3-state Potts model on the Lieb lattice, with J₁, J₂ and J₃′

The infinite Lieb lattice consists of the integer points (x, y) with no odd coordinate (type A) or one (type B), with metric R² = x² + y². Each site has one of 3 colours s, and H = Σ J δ(sᵢ, sⱼ), counting each pair once, with couplings labelled by symmetry class.

class | R² | example | pairs per site
1 | 1 | (0,0) to (1,0), A–B | 4/3
2 | 2 | (1,0) to (0,1), B–B | 4/3
3′ | 4 | (−1,0) to (1,0), B–B, a site at its midpoint | 2/3

Bound the ground-state energy per site, E₀, for (J₁, J₂, J₃′) = (−5, 2, 2), (−5, 1, 2), (−5, 1, 5) and (−6, 4, 1).

With spatial averages P = ⟨δ(sᵢ, sⱼ)⟩, the energy per site is E = (4/3)J₁P₁ + (4/3)J₂P₂ + (2/3)J₃′P₃′. An inequality that holds in every state of a small cluster can be averaged over all the cluster's symmetry images. That makes it a linear constraint on these moments in any configuration, periodic or not. Below, a, b, c, … are the values on a cluster's sites, in order, and brackets give the classes of their pairs. Each step adds a constraint that the last optimum violates, and minimizes E again. The steps were picked from a wider search, with the final certificate known.

For (−5, 2, 2), E = −(20/3)P₁ + (8/3)P₂ + (4/3)P₃′. Term by term, E ≥ −20/3 at the moments (P₁, P₂, P₃′) = (1, 0, 0).
On the right triangle a (0,0), b (1,0), c (0,1) [ab, ac in class 1; bc in 2], weights −1, 1, 1 give ⟨Σ N²⟩ = 3 − 4P₁ + 2P₂ ≥ 1, or L₁ = 1 − 2P₁ + P₂ ≥ 0. Here N is the total weight of the sites of one colour, and 3 integers with a given sum have the least Σ N² when as equal as possible. It was −1 at the last optimum; now linear programming gives E ≥ −4 at (1, 1, 0).
On the straight row a (−1,0), b (0,0), c (1,0) [ab, bc in 1; ac in 3′], weights 1, −1, 1 give ⟨Σ N²⟩ = 3 − 4P₁ + 2P₃′ ≥ 1, or L₂ = 1 − 2P₁ + P₃′ ≥ 0. It was −1; now E ≥ −10/3 at (1/2, 0, 0).
On a (−1,0), b (0,0), c (1,0), d (0,1) [ab, bc, bd in 1; ad, cd in 2; ac in 3′], weights 1, −1, 1, 1 give ⟨Σ N²⟩ = 4 − 6P₁ + 4P₂ + 2P₃′ ≥ 1+1, or L₃ = 1 − 3P₁ + 2P₂ + P₃′ ≥ 0. It was −1/2; now E ≥ −28/9 at (2/3, 1/3, 1/3).
On the centred square a (0,−1), b (−1,0), c (0,0), d (1,0), e (0,1) [ac, bc, cd, ce in 1; ab, ad, be, de in 2; ae, bd in 3′], weights 1, 1, −2, 1, 1 give ⟨Σ N²⟩ = 8 − 16P₁ + 8P₂ + 4P₃′ ≥ 1+1, or L₄ = 3 − 8P₁ + 4P₂ + 2P₃′ ≥ 0. It was −1/3; now E ≥ −3 at (3/4, 1/2, 1/2).
The certificate is E + 3 = (4/3)L₁ + (2/3)L₂ + (1/3)L₄, in which no term is negative. From above, a search of periodic cells suggests colour 1 at (1,0); otherwise colour 2, with periods (2,2), (2,−2) (6-site √2×√2 cell). Per cell 6 of 8, 4 of 8 and 2 of 4 pairs are alike, which matches the optimum, so E₀ = −3.
Relative to the ordering energy (a uniformly random configuration’s energy minus this one’s), −8/9 + 3 = 19/9, the gap went 174%, 47%, 16%, 5.3%, 0, and dropping one constraint reopens it to 16% (L₁), 16% (L₂) or 5.3% (L₄). In this structure (1,0) and its periodic copies can each change at no cost, and no two share a term, so the residual entropy is at least (1/6) ln 2 per site.

For (−5, 1, 2), E = −(20/3)P₁ + (4/3)P₂ + (4/3)P₃′. With L₁ to L₄, E ≥ −4 at (1, 1, 1).
The certificate is E + 4 = (4/3)L₁ + (4/3)L₂ + (4/3)(1 − P₁). Take colour 1 everywhere. Per cell 4 of 4, 4 of 4 and 2 of 2 pairs are alike, which matches the optimum, so E₀ = −4.
Relative to the ordering energy, −4/3 + 4 = 8/3, dropping one constraint reopens the gap to 13% (L₁) or 25% (L₂). For general couplings the multipliers are 4J₂/3 on L₁, 2J₃′/3 on L₂ and (−4J₁ − 8J₂ − 4J₃′)/3 on (1 − P₁). Varying J₃′ alone, the proof holds for 0 ≤ J₃′ ≤ 3. Above 3 the structure is beaten by colour 1 at (1,0); otherwise colour 2, with periods (2,2), (2,−2) (6-site √2×√2 cell), with moments (3/4, 1/2, 1/2).

For (−5, 1, 5), E = −(20/3)P₁ + (4/3)P₂ + (10/3)P₃′. With L₁ to L₄, E ≥ −3 at (1/2, 1/4, 0).
The certificate is E + 3 = 2L₂ + (1/3)L₄ + (2/3)P₃′. Take colour 1 at (1,0); colour 2 at (0,1); otherwise colour 3, with periods (2,2), (2,−2) (6-site √2×√2 cell). Per cell 4 of 8, 2 of 8 and 0 of 4 pairs are alike, which matches the optimum, so E₀ = −3.
Relative to the ordering energy, −2/3 + 3 = 7/3, dropping one constraint reopens the gap to 64% (L₂). Dropping just L₄ costs nothing. As P₂ = 1/4 − L₂ + (1/4)L₄ + (1/2)P₃′, any configuration within ε of E₀ has 1/4 − (1/2)ε ≤ P₂ ≤ 1/4 + (3/4)ε.

For (−6, 4, 1), E = −8P₁ + (16/3)P₂ + (2/3)P₃′. With L₁ to L₄, E ≥ −11/3 at (1/2, 0, 1/2).
The certificate is E + 11/3 = (8/3)L₁ + (1/3)L₄ + (4/3)P₂. Take colour 1 at (0,1); colour 2 at (0,3); otherwise colour 3, with periods (2,2), (2,−2) (6-site √2×√2 cell). Per cell 4 of 8, 0 of 8 and 2 of 4 pairs are alike, which matches the optimum, so E₀ = −11/3.
Relative to the ordering energy, −2/3 + 11/3 = 3, dropping one constraint reopens the gap to 22% (L₁). Dropping just L₄ costs nothing. The simpler choice of colour 1 everywhere has moments (1, 1, 1), so the certificate's nonzero terms are L₄ = 1 and P₂ = 1, and it lies (1/3)·1 + (4/3)·1 = 5/3 above the lower bound.

The searches whose results were kept took under 0.01 s, with candidate clusters and inequalities already listed.